Stretching zero-point energy of the trifluoromethyl anion

Consider the 3 bonds of the trifluoromethyl anion (SMILES F[C-](F)F), leaving out all other motion: 1, 2 and 3 are C–F (1.434 Å, a = 2.53 Å⁻¹). With Δrᵢ a bond's extension and aᵢ its Morse parameter, let xᵢ = aᵢΔrᵢ ∈ ℝ, pᵢ = −i∂/∂xᵢ and yᵢ = 1 − exp(−xᵢ). Wilson's kinetic matrix and B3LYP/def2-TZVPPD force constants, rounded and without couplings under 0.4%, give symmetric matrices g and f. In cm⁻¹, H = p·gp + y·fy, with

p·gp = 14.7(p₁² + p₂² + p₃²) − 3.1(p₁p₂ + p₁p₃ + p₂p₃),
y·fy = 11100(y₁² + y₂² + y₃²) + 6000(y₁y₂ + y₁y₃ + y₂y₃).

Bound its lowest eigenvalue E. All claims are about this model, not about experiment.

Bounds, including any figure marked "at least" or "at most", are rounded outwards (lower ones down, upper ones up); within lower bounds, ε and d·η/2 are rounded up, and the bonds' energies down, while the full N is shrunk slightly. The percentages below come from the printed numbers.

Uncoupled, each bond would be a Morse oscillator with energy √(gᵢᵢfᵢᵢ) − gᵢᵢ/4, in all 3·400.268 = 1200.804. Since |2gᵢⱼpᵢpⱼ| ≤ ε(gᵢᵢpᵢ² + gⱼⱼpⱼ²) for ε = |gᵢⱼ|/√(gᵢᵢgⱼⱼ), and likewise for f, paying for the cross terms leaves the shares (0.788, 0.788, 0.788) of the gᵢᵢ and (0.458, 0.458, 0.458) of the fᵢᵢ. So E ≥ 3·239.77 = 719.31, and with one quantum in bond 1 the next level is at least 1181.48.

Completing a square with any vector field F(x) gives p·gp ≥ div F − F·g⁻¹F. Take F = N(y − η) for a matrix N with diagonal d, so that div F = Σdᵢ(1 − yᵢ), and put η = f⁻¹d/2. What remains is a quadratic form, and

E ≥ tr N − d·η/2 whenever f − Nᵀg⁻¹N ⪰ 0.

For N = diag(362.8, 362.8, 362.8) that matrix has the pivots 1920, 0.143, 0.107, and E ≥ 1088.4 − 5.78. The choice N = √(gf) makes the matrix vanish. Its trace is half the sum of the harmonic frequencies 725.6, 725.6, 890.8, which before their rounding is at least 1170.97. It has d = (390.33, 390.33, 390.33) and η = (0.0114, 0.0114, 0.0114), whose unrounded values give d·η/2 ≤ 6.69. A rounded version that passes the test exactly is N = [390.32, 27.52, 27.52; 27.52, 390.32, 27.52; 27.52, 27.52, 390.32], which gives 1164.27.

From above, take the product of exp(−bᵢ(1 − mᵢ)xᵢ + bᵢyᵢ), with b = (27.48, 27.48, 27.48) and means ⟨y⟩ = m = (0.0118, 0.0118, 0.0118). Its energy is 598.78 (kinetic) + 598.75 (variances) + 7.14 (m·fm). Ritz's method multiplies it by polynomials in y. Each distance below is to the best opposite bound, 1164.42 or 1164.61, relative to the anharmonic correction 6.69.

method | bound | distance | time
N diagonal | ≥ 1082.62 | 1230% | 20 ms
N full (9 entries) | ≥ 1164.28 | 4.9% | 2 ms
degree 0 (1 function) | ≤ 1204.7 | 602% | 20 ms
degree 2 (10 functions) | ≤ 1166.8 | 36% | 20 ms
degree 4 (35 functions) | ≤ 1164.77 | 5.2% | 30 ms
degree 6 (84 functions) | ≤ 1164.62 | 3.0% | 30 ms
degree 8 (165 functions) | ≤ 1164.61 | 2.8% | 40 ms

Temple's inequality, with the variance 2.998 at degree 8 and the next level's bound 1181.48, gives E ≥ 1164.42. That beats the full N. So 1164.42 ≤ E ≤ 1164.61 for the trifluoromethyl anion, and the uncoupled value is too high by at least 36.

Relative to the diagonal, bonds 1 and 2 are coupled by −0.105 in g and 0.270 in f, and their y's have correlation −0.161 in the Ritz state. Ignoring it in every pair costs at most 82 from below (N diagonal) and at most 41 from above (a product).

Gaps and ratios use the printed bounds unless stated. Intermediate decimals and uncertified values are each rounded from full precision. The final lower bound is from Temple's inequality. The rounded N that is printed proves less.